A particle in an octomino

· A · B C
· D E F ·
G H · · ·

A to H are unit squares. Bound the lowest eigenvalue λ of the continuum −∇² in the lettered region, with ψ = 0 on its walls. Where is the coarse lower bound's slack?

Bounds are rounded outwards (lower ones down, upper ones up). Gaps come from the printed bounds.

Enlarging the region lowers λ, so the enclosing 5×3 box gives λ ≥ π²(1/25 + 1/9) ≥ 1.491. Rounding it into a disc of the same area 8 also lowers it (Faber–Krahn), so λ ≥ 2.4048²π/8 ≥ 2.271. Along a wall-to-wall chord of length ℓ, the kinetic energy is at least π²/ℓ² per unit probability. Summed over the axis-parallel chords through a point, 1/ℓ² is 1/9 + 1/9 = 2/9 in D; 1/9 + 1/4 = 13/36 in F and H; 1/4 + 1/4 = 1/2 in B; 1/9 + 1 = 10/9 in A and E; 1/4 + 1 = 5/4 in C and G. So λ ≥ 2π²/9 ≥ 2.193.

The inscribed 1×3 rectangle ADH gives λ ≤ 10π²/9 ≤ 10.97. A better trial state mixes the normalized ground states of four rectangles, each extended by zero: u₁ on ADH (1×3, level 10.97), u₂ on DEF (3×1, level 10.97), u₃ on BF (1×2, level 12.34) and u₄ on GH (2×1, level 12.34). Where they overlap, (∫uᵢuⱼ, ∫∇uᵢ·∇uⱼ) is (0.256, 0.563) for u₁u₂; (0.214, 0.767) for u₁u₄ and u₂u₃. These are rounded to the safe side, and ψ = 10u₁ + 10u₂ + 3u₃ + 3u₄ has ∫ψ² ≥ 294.88 and ∫|∇ψ|² ≤ 2620.76, so λ ≤ 8.888.

Hersch's method gives each shared edge its own number p, and adds p∫ψ² over that edge to the energy on one side and −p∫ψ² on the other, which changes nothing in total. Each square then separates into intervals with these Robin coefficients at their ends (∞ at walls), and λ is at least the lowest square's level. The table gives each interval's two coefficients and its ground state, with rounded constants and coordinates measured within the square, and adds up the exact levels, each rounded down.

square | x ends: ground state | y ends: ground state | level ≥
A | (∞, ∞): sin(πx) | (−1.9, ∞): sinh(1.80(1−y)) | 9.86 − 3.24 = 6.62
B | (∞, 1.9): sin(2.27x) | (−0.5, ∞): sin(1.17(1−y)) | 5.14 + 1.35 = 6.49
C | (−1.9, ∞): sinh(1.80(1−x)) | (∞, ∞): sin(πy) | −3.24 + 9.86 = 6.62
D | (∞, 1.6): sin(2.20x) | (0.5, 1.9): cos(1.32y − 0.36) | 4.83 + 1.75 = 6.58
E | (−1.6, −0.5): cosh(1.77(1−x) − 0.29) | (∞, ∞): sin(πy) | −3.15 + 9.86 = 6.71
F | (0.5, ∞): sin(1.84(1−x)) | (∞, 0.5): sin(1.84y) | 3.37 + 3.37 = 6.74
G | (∞, −1.9): sinh(1.80x) | (∞, ∞): sin(πy) | −3.24 + 9.86 = 6.62
H | (1.9, ∞): sin(2.27(1−x)) | (∞, −0.5): sin(1.17y) | 5.14 + 1.35 = 6.49

Hence λ ≥ 6.49, set by B and H. Subdividing tightens this. Each row below uses the optimal p on its grid for the lower bound, and Rayleigh–Ritz with piecewise biquadratic functions for the upper one. Graded parts grow as 1:3:5:… from both ends.

parts per side | numbers p | functions | lower | upper | gap/upper | time
1 | 7 | 15 | 6.60 | 7.92 | 17% | 7 ms
2 equal | 46 | 93 | 6.97 | 7.78 | 10% | 10 ms
4 equal | 220 | 441 | 7.31 | 7.70 | 5.1% | 30 ms
8 equal | 952 | 1905 | 7.50 | 7.68 | 2.3% | 90 ms
8 graded | 952 | 1905 | 7.574 | 7.658 | 1.1% | 90 ms
16 graded | 3952 | 7905 | 7.630 | 7.655 | 0.33% | 0.4 s

The certificate's 6.49 closes 78% of the gap between Faber–Krahn's 2.271 and the upper bound 7.655.

With undivided squares, the best p makes all 8 levels equal, and their Lagrange multipliers act as probabilities. On the best trial state the 8 inequalities have a total slack of 7.655 − 6.60 ≈ 1.1. The shares, uncertified, are:

square | multiplier | trial probability | slack
D | 44.8% | 52.5% | 51.1%
H | 20.7% | 18.4% | 29.1%
E | 16.4% | 15.6% | 5.3%
A | 4.2% | 5.7% | 3.2%
F | 5.0% | 3.5% | 5.9%
G | 4.7% | 2.6% | 2.5%
B | 3.4% | 1.5% | 2.7%
C | 0.8% | 0.2% | 0.2%